Ground-state bootstrap of three planar rotors with antiferromagnetic coupling

The angles φⱼ have period 2π, and nⱼ = −i ∂/∂φⱼ has no cut-off. H = n₁² + n₂² + n₃² + V, with
  V = cos 2φ₁ + cos(φ₁ − φ₃) + cos(φ₁ − φ₂) + cos 2φ₂ + cos(φ₂ − φ₃).
Bound the ground energy E₀ on both sides.

Bounds are rounded outwards (lower ones down, upper ones up). Gaps and growth factors come from the printed numbers.

The ground state is invariant under (φ₁, φ₂, φ₃) → (−φ₁, −φ₂, −φ₃), (φ₁, φ₂, φ₃) → (φ₁ + π, φ₂ + π, φ₃ + π) and (φ₁, φ₂) → (φ₂, φ₁). For an angle θ, write i[H, θ] = 2κm with [θ, m] = i, and V′ = i[m, V]. The stationarity of m sin tθ is the recursion 2κt⟨m cos tθ m⟩ = ⟨V′ sin tθ⟩ − ½κt³⟨cos tθ⟩. For instance, at t = 1:
  θ = 2φ₁: κ = 4, m = 0.5n₁, V′ = −sin 2φ₁ − 0.5 sin(φ₁ − φ₃) − 0.5 sin(φ₁ − φ₂)
    ⟨m cos θ m⟩ = (−2 − 8⟨cos 2φ₁⟩ − ⟨cos(φ₁ + φ₂)⟩ − ⟨cos(φ₁ + φ₃)⟩ + 2⟨cos 4φ₁⟩ + ⟨cos(3φ₁ − φ₃)⟩ + ⟨cos(3φ₁ − φ₂)⟩)/32
  θ = φ₁ − φ₃: κ = 2, m = 0.5n₁ − 0.5n₃, V′ = −sin 2φ₁ − sin(φ₁ − φ₃) − 0.5 sin(φ₁ − φ₂) − 0.5 sin(φ₂ − φ₃)
    ⟨m cos θ m⟩ = (−2 − 2⟨cos(φ₁ + φ₃)⟩ − 4⟨cos(φ₁ − φ₃)⟩ − ⟨cos(φ₁ − φ₂)⟩ − ⟨cos(φ₂ − φ₃)⟩ + 2⟨cos(3φ₁ − φ₃)⟩ + 2⟨cos(2φ₁ − 2φ₃)⟩ + ⟨cos(2φ₁ − φ₂ − φ₃)⟩ + ⟨cos(φ₁ + φ₂ − 2φ₃)⟩)/16
  θ = φ₁ − φ₂: κ = 2, m = 0.5n₁ − 0.5n₂, V′ = −sin 2φ₁ − 0.5 sin(φ₁ − φ₃) − sin(φ₁ − φ₂) + sin 2φ₂ + 0.5 sin(φ₂ − φ₃)
    ⟨m cos θ m⟩ = (−2 − 4⟨cos(φ₁ + φ₂)⟩ − ⟨cos(φ₁ − φ₃)⟩ − 4⟨cos(φ₁ − φ₂)⟩ − ⟨cos(φ₂ − φ₃)⟩ + 2⟨cos(3φ₁ − φ₂)⟩ + ⟨cos(2φ₁ − φ₂ − φ₃)⟩ + 2⟨cos(2φ₁ − 2φ₂)⟩ + ⟨cos(φ₁ − 2φ₂ + φ₃)⟩ + 2⟨cos(φ₁ − 3φ₂)⟩)/16

For a real periodic F, H is the local energy ε = (H exp F)/exp F plus a positive form in the operators ∂ⱼ − ∂ⱼF. Take
  F = −0.22 cos 2φ₁ − 0.26 cos(φ₁ − φ₃) − 0.2 cos(φ₁ − φ₂) − 0.22 cos 2φ₂ − 0.26 cos(φ₂ − φ₃)
  ∂₁F = 0.44 sin 2φ₁ + 0.26 sin(φ₁ − φ₃) + 0.2 sin(φ₁ − φ₂)
  ∂₂F = −0.2 sin(φ₁ − φ₂) + 0.44 sin 2φ₂ + 0.26 sin(φ₂ − φ₃)
  ∂₃F = −0.26 sin(φ₁ − φ₃) − 0.26 sin(φ₂ − φ₃)
  ε = −0.3688 + 0.12 cos 2φ₁ − 0.176 cos(φ₁ + φ₂) − 0.1144 cos(φ₁ + φ₃) + 0.428 cos(φ₁ − φ₃) + 0.5324 cos(φ₁ − φ₂) + 0.12 cos 2φ₂ − 0.1144 cos(φ₂ + φ₃) + 0.428 cos(φ₂ − φ₃) + 0.0968 cos 4φ₁ + 0.1144 cos(3φ₁ − φ₃) + 0.088 cos(3φ₁ − φ₂) + 0.0676 cos(2φ₁ − 2φ₃) + 0.052 cos(2φ₁ − φ₂ − φ₃) + 0.04 cos(2φ₁ − 2φ₂) + 0.0676 cos(φ₁ + φ₂ − 2φ₃) + 0.052 cos(φ₁ − 2φ₂ + φ₃) + 0.088 cos(φ₁ − 3φ₂) + 0.0968 cos 4φ₂ + 0.1144 cos(3φ₂ − φ₃) + 0.0676 cos(2φ₂ − 2φ₃)
A sum of squares proves ε ≥ −1.19, so E₀ ≥ −1.19.

At level L, an operator O combines products of up to L of V's exponentials, and of up to L − 1 with one nⱼ. Every state has ⟨O†O⟩ ≥ 0, and the ground state is stationary and has ⟨O†[H, O]⟩ ≥ 0 too. The least and greatest ⟨H⟩ that they allow bound E₀, by exactly checked semidefinite duals. The gap is from the lower bound to the best trial energy, relative to the energy gained from V, −E₀ ≈ 0.731.

L | operators | lower, from ⟨O†O⟩ alone | lower | upper | gap | seconds
1 | 14 | −1.190 | −0.979 | none | 0.34 | 0.1
2 | 84 | −0.751 | −0.7352 | 2.261 | 0.0052 | 4

Trial states give E₀ ≤ −0.419 (a product state) and E₀ ≤ −0.7314 (all |nⱼ| ≤ 9). With constraints left out at level 2:

restriction | lower | distance from the best trial energy grows by
no exponential multiplies an nⱼ | −0.762 | ×8.1
only multiples of one term's angle | −0.773 | ×11
⟨O†[H, O]⟩ ≥ 0 only at level 1, stationarity kept | −0.746 | ×3.8
no product of two exponentials | −0.795 | ×17
no new operator uses 2φ₁ or 2φ₂ | −0.833 | ×27

The constraints bound other means too. The last two columns are uncertified.

mean of | certified at level 2, with ⟨H⟩ ≤ the trial energy | an optimum of ⟨O†O⟩ ≥ 0 at level 1 | product state
cos(φ₁ − φ₂) | [−0.39, −0.28] | −0.30 | −0.51
cos(φ₁ − φ₃) | [−0.230, −0.182] | −0.30 | 0 within 10⁻⁴
cos 2φ₁ | [−0.294, −0.257] | −0.43 | −0.36
n₁² | [0.221, 0.272] | 0.23 | 0.41
n₁n₂ | [−0.056, −0.032] | 0.0070 | 0 within 10⁻⁴
n₃² | [0.063, 0.091] | 0.12 | 0 within 10⁻⁴

Second-order perturbation theory gives −1.000, which is provably too low.